An infinite checkered ladder of BAs, with a cell of 7.7 bohr and model ions

The chain runs along x with period a = 7.7 bohr, and each cell holds B at (0, 1.95, 0), (1/2, −1.95, 0) and As at (0, −1.95, 0), (1/2, 1.95, 0), given as (x/a, y, z) with y and z in bohr. The atoms are clamped model ions, with Z = 3, r_c = 0.9 for B, and Z = 5, r_c = 0.9 for As. They repel as point charges, and attract an electron by −Z[erf(2r/r_c + 2) + erf(2r/r_c − 2)]/2r. Electrons, N = 16 per cell, move in all of three-dimensional space with kinetic energy p²/2 and repulsion 1/r (atomic units). Bound the ground-state energy per cell, e, in the limit of long periodic supercells. Then do the same for a second geometry (alternating linear chain), with N = 8. That chain runs along x with period a = 7.4 bohr, and each cell holds B at (0, 0, 0) and As at (1/2, 0, 0), given as (x/a, y, z) with y and z in bohr.

Bounds are rounded outwards (lower ones down, upper ones up). Gaps, percentages and bounds on energy differences come from the printed numbers.

From below. Replace the repulsion by erf(r/s)/r with s = 1.6, which is smaller and has a positive Fourier transform. Its energy then lies above its tangent at any reference charge (Onsager). Neutralize each ion by Gaussian clouds ∝ exp(−r²/w²), with the charges B 3 (w = 2); As 5 (w = 1.8). The electrons become independent, and a cloud of charge q adds q erf(r/√(w² + s²))/r to its ion's potential, which makes it short-ranged:

r | 0.5 | 1 | 2 | 3 | 4
B | 0.68 | −0.61 | −0.40 | −0.098 | −0.020
As | 1.3 | −0.90 | −0.60 | −0.13 | −0.024

The constants per cell are −N/(s√π) = −5.642 for the electrons' self-energy, −12.507 for the clouds', and 2.031 from the leftover repulsions Σqq′ erfc(d/√(w² + w′² + s²))/d between sites at distance d. They come from these pairs, at unrounded d:

pair | d | number per cell | energy
B–As | 3.850 | 4 | 1.278
B–As | 3.900 | 2 | 0.601
B–B | 5.480 | 2 | 0.056
As–As | 5.480 | 2 | 0.091
B–B | 7.700 | 2 | 0.002
others | – | – | 0.003

Neumann walls can only lower the levels, so cut space at a centred tube of cross-section 15 × 11. Outside it the potential exceeds −0.0049, so nothing there lies below the Fermi level, −0.0675. Each screened ion's potential is negative from the walls on, so adding its mirror images lowers the potential inside and makes it periodic. Those bands are certified with 3432 cosine and plane waves, where a Schur complement for the others costs 0.0045, and on 17 k-points, where concavity in k costs 0.0046. With both allowances they sum to at least −4.683, and the occupied ones, with all but the farthest waves' part of that complement, are:

band | parity | near k = 0 | sampled range | electrons | energy
1 | even in z | −0.644 | −0.644 to −0.569 | 2 | −1.236
2 | even in z | −0.481 | −0.569 to −0.481 | 2 | −1.017
3 | even in z | −0.318 | −0.394 to −0.318 | 2 | −0.741
4 | even in z | −0.270 | −0.361 to −0.231 | 2 | −0.570
5 | even in z | −0.210 | −0.215 to −0.121 | 2 | −0.349
6 | odd in z | −0.190 | −0.190 to −0.117 | 2 | −0.331
7 | even in z | −0.170 | −0.182 to −0.094 | 2 | −0.276
8 | odd in z | −0.071 | −0.117 to −0.067 | 2 | −0.157
The energies total −4.677. Concavity, the farthest waves and rounding take off another 0.006.

From above. Take Bloch orbitals that vanish on the walls (2980 waves, periodic parts frozen around each of 6 k-points). Confining the electric field to the tube can only raise its energy (Thomson), which bounds the electrostatics by an Ewald sum over mirror images, whose cores only repel. The freezing damps exchange at separation r by no more than a factor 1 − (r/25)², and what lies beyond is negative and dropped.

trial state | kinetic | ions and Hartree ≤ | exchange ≤ | e ≤ | time
unpolarized | 6.713 | −18.759 | −4.384 | −16.43 | 8 s

The lower bound depends on the clouds as follows, each with its own s. The sums list the three constants in the order above, and gaps are relative to the trial state's exchange energy.

clouds | s | constants + bands | e ≥ | gap to −16.43, over 4.384 | time
points (w = 0) | 2.3 | −3.925 − 16.680 + 0.415 − 3.062 | −23.26 | 156% | 10 s
B 3 (w = 2); As 5 (w = 1.8) | 1.6 | −5.642 − 12.507 + 2.031 − 4.683 | −20.81 | 100% | 10 s

At fixed clouds, s trades two losses, measured here in the best trial state: the dropped repulsion erfc(r/s)/r, mirror images included, and the energy of the density's fluctuations about its mean.

s | dropped repulsion | fluctuations | constants + bands | e ≥
0.72 | 0.360 | 8.46 | −12.538 − 14.143 + 1.213 − 1.068 | −26.54
1.1 | 0.864 | 4.46 | −8.206 − 13.519 + 1.480 − 2.003 | −22.25
1.6 | 1.88 | 2.34 | −5.642 − 12.507 + 2.031 − 4.683 | −20.81
2 | 2.95 | 1.55 | −4.514 − 11.646 + 2.641 − 7.742 | −21.27
2.4 | 4.20 | 1.08 | −3.761 − 10.801 + 3.401 − 11.219 | −22.38

The walls can also be moved in. The spreads are the electrons' uncertified rms y and z.

tube | potential outside ≥ | e ≥ (Neumann) | spread | e ≤ (Dirichlet) | spread
11 × 7 | −0.21 | −21.46 | some at the floor | −15.83 | 2.30, 1.20
13 × 9 | −0.036 | −20.87 | 2.32, 1.43 | −16.34 | 2.35, 1.34
15 × 11 | −0.0049 | −20.81 | 2.30, 1.42 | −16.43 | 2.37, 1.39

So −20.81 ≤ e ≤ −16.43, a gap of 0.274 per electron. Per cell it is 100% of the trial exchange energy and 27% of the upper bound's size. Narrowing the tube to 11 × 7 costs 0.65 below and 0.60 above, and there the proved floor outside, which is not sharp, limits the Fermi level. At s = 1.6 the two losses make up 42.9% and 53.4% of the gap, and the band sum's allowances 0.2%, which leaves 3.5% for the rest.

The second chain. With s = 1.7 and the clouds B 1.6 (w = 1.7) + 1.4 (w = 2.7); As 5 (w = 1.8), the pair terms include 0.932 from 2 B–As at 3.700, 0.006 from 1 B–B at 7.400 and 0.002 from 1 As–As at 7.400. In a tube of 11 × 11, the floor outside is −0.0057 and the bands fill to −0.124:

band | parity | near k = 0 | sampled range | electrons | energy
1 | even in y, even in z | −0.597 | −0.597 to −0.555 | 2 | −1.157
2 | even in y, even in z | −0.285 | −0.439 to −0.285 | 2 | −0.736
3 | even in y, odd in z | −0.169 | −0.169 to −0.121 | 1.88 | −0.282
4 | odd in y, even in z | −0.169 | −0.169 to −0.121 | 1.88 | −0.282
5 | even in y, even in z | −0.143 | −0.143 to 0.091 | 0.24 | −0.034
The energies total −2.491. Concavity, the farthest waves and rounding take off another 0.004.

trial state | kinetic | ions and Hartree ≤ | exchange ≤ | e ≤ | time
unpolarized | 3.137 | −9.244 | −2.092 | −8.19 | 1 s

clouds | s | constants + bands | e ≥ | gap to −8.19, over 2.092 | time
points (w = 0) | 2.5 | −1.805 − 7.673 + 0.295 − 2.201 | −11.39 | 153% | 1 s
B 3 (w = 2.1); As 5 (w = 1.8) | 1.7 | −2.655 − 6.092 + 0.873 − 2.399 | −10.28 | 100% | 2 s
B 1.6 (w = 1.7) + 1.4 (w = 2.7); As 5 (w = 1.8) | 1.7 | −2.655 − 6.062 + 0.940 − 2.495 | −10.28 | 100% | 2 s

s | dropped repulsion | fluctuations | constants + bands | e ≥
0.77 | 0.180 | 3.92 | −5.862 − 6.930 + 0.633 − 0.638 | −12.80
1.2 | 0.441 | 1.99 | −3.761 − 6.567 + 0.745 − 1.221 | −10.81
1.7 | 0.882 | 1.09 | −2.655 − 6.062 + 0.940 − 2.495 | −10.28
2.1 | 1.32 | 0.734 | −2.149 − 5.642 + 1.142 − 3.786 | −10.44
2.5 | 1.80 | 0.521 | −1.805 − 5.235 + 1.379 − 5.177 | −10.84

tube | potential outside ≥ | e ≥ (Neumann) | spread | e ≤ (Dirichlet) | spread
7 × 7 | −0.14 | −10.57 | 1.44, 1.44 | −7.75 | 1.21, 1.21
9 × 9 | −0.029 | −10.32 | 1.44, 1.44 | −8.07 | 1.32, 1.32
11 × 11 | −0.0057 | −10.28 | 1.42, 1.42 | −8.19 | 1.42, 1.42

So −10.28 ≤ e ≤ −8.19, a gap of 0.261 per electron. Per formula unit (2 in the first cell and 1 in the second), the second energy minus the first lies between −2.07 and 2.22, though the upper bounds alone differ by 0.03.